Electron capture from Li²⁺ (n = 4) into O⁷⁺ (n = 9)

An electron in ℝ³ has H = −½Δ − 8/r_A − 3/r_B in atomic units, with A and B fixed R apart. In ξ = (r_A+r_B)/R and η = (r_B−r_A)/R, the level 10lπ of OLi¹⁰⁺ has axial angular momentum m = 1, one node in ξ and 7 nodes in η, and 11mπ has one more in η (the names are those of the united atom). How close do their energies E come for 30 ≤ R ≤ 45?

Bounds are rounded outwards (lower ones down, upper ones up). Percentages and the tables' bounds on the gap come from the printed numbers.

A's n = 9 parabolic state with n₁ = 1, n₂ = 6 has E ≈ −32/81 − 3/R − 405/(16R²) − 8505/(64R³), and B's n = 4 state with n₂ = 1 has E ≈ −9/32 − 8/R + 320/(3R³). To order 1/R these uncertified curves meet at 5/(295/2592) = 43.9, and with all their terms at 36.2. Their combinations have 6 + 1 = 7 or 8 nodes in η.

With E = −2p²/R², 2r_Ar_B(H−E) is the sum of X = −∂(ξ²−1)∂ + 1/(ξ²−1) + p²(ξ²−1) − 11Rξ on ξ > 1 and Y = −∂(1−η²)∂ + 1/(1−η²) + p²(1−η²) − 5Rη on |η| < 1. Both levels use X's second eigenvalue α, with Y's eighth or ninth β. Those never coincide, so 10lπ and 11mπ can't cross. As α + β grows with p and vanishes at a level, the level is above a trial energy exactly when α + β > 0 there. On Laguerre and Legendre series, X and Y are diagonal plus a sum of squares. Dropping the squares beyond a cut gives exact floors under α and β, and zeroing the coefficients beyond it gives ceilings.
At R = 36.545 and p = 18.272, 10lπ has α ≤ −295.68 and β ≤ 295.66, so α + β ≤ −0.02, and 11mπ has α ≥ −295.686 and β ≥ 295.695, so α + β ≥ 0.009. In Y, 333.9(1−η²) − 182.7η crests at η = −0.27 with the value 358.9, 63.2 above 10lπ's β ≈ 295.7, so the electron has to tunnel from B to A.

At 36.545, cuts at N Laguerre and L Legendre terms give:
N | L | 10lπ | 11mπ | apart by at least | time
3 | 18 | [−0.719, −0.498] | [−0.612, −0.466] | overlap | 20 ms
3 | 20 | [−0.610, −0.498] | [−0.531, −0.485] | overlap | 20 ms
4 | 23 | [−0.5065, −0.4999] | [−0.5007, −0.4986] | overlap | 20 ms
4 | 26 | [−0.50064, −0.49998] | [−0.50050, −0.49990] | overlap | 20 ms
5 | 29 | [−0.5000463, −0.5000387] | [−0.4999602, −0.4999526] | 0.0000785 | 20 ms
6 | 29 | [−0.5000402, −0.5000394] | [−0.4999540, −0.4999532] | 0.0000854 | 20 ms

From 30 to 45 the two trade places. The last column has each one's probability (uncertified) of being on B's side of the crest in Y's potential.
R | 10lπ | 11mπ | gap ≤ | on B
30 | [−0.549, −0.548] | [−0.532, −0.531] | 0.018 | 0.99, 0.02
36.48 | [−0.50041, −0.50040] | [−0.50023, −0.50022] | 0.00019 | 0.93, 0.07
36.52 | [−0.50018, −0.50017] | [−0.50007, −0.50006] | 0.00012 | 0.77, 0.23
36.545 | [−0.50003952, −0.50003951] | [−0.49995340, −0.49995339] | 8.62×10⁻⁵ | 0.49, 0.51
36.57 | [−0.49993, −0.49992] | [−0.49983, −0.49982] | 0.00011 | 0.21, 0.79
36.6 | [−0.49981, −0.49980] | [−0.49966, −0.49965] | 0.00016 | 0.08, 0.92
45 | [−0.477, −0.476] | [−0.459, −0.458] | 0.019 | <0.01, >0.99

A table says nothing between its rows, but the product RE falls as R grows, by the virial theorem. So on a stretch [x, y] the gap is at least (y × 11mπ's floor at y − x × 10lπ's ceiling at x)/y. For instance,
on [43.4, 45], (43.4×0.479 − 45×0.459)/45 ≥ 0.00296;
on [42.1, 43.4], (42.1×0.482 − 43.4×0.466)/43.4 ≥ 0.00156;
on [41.1, 42.1], (41.1×0.485 − 42.1×0.471)/42.1 ≥ 0.00247;
on [36.5456, 36.5488], (36.5456×0.500036 − 36.5488×0.499935)/36.5488 ≥ 5.72×10⁻⁵;
on [36.5424, 36.5456], (36.5424×0.500052 − 36.5456×0.499951)/36.5456 ≥ 5.72×10⁻⁵;
on [36.5391, 36.5424], (36.5391×0.500068 − 36.5424×0.499966)/36.5424 ≥ 5.68×10⁻⁵;
on [30.1, 31.29], (30.1×0.547 − 31.29×0.525)/31.29 ≥ 0.00119;
on [30, 30.1], (30×0.548 − 30.1×0.532)/30.1 ≥ 0.0141.
73 stretches prove a gap of at least 5.00×10⁻⁵, 124 stretches (4.5 s) prove 8.00×10⁻⁵, and 234 stretches (8.5 s) prove 8.50×10⁻⁵. So the least gap is in [8.50×10⁻⁵, 8.62×10⁻⁵], which fixes it to 1.4%; its top end is 0.031% of Li²⁺'s n = 4 binding energy.

The slopes of the two series differ by 5/R² − 50.6/R³ − 719/R⁴ = 0.00231 at R = 36.5. With that, Landau–Zener theory (no bound) gives even odds of capture in one passage at the radial speed π(8.62×10⁻⁵)²/(2 ln 2 × 0.00231) = 7.3×10⁻⁶.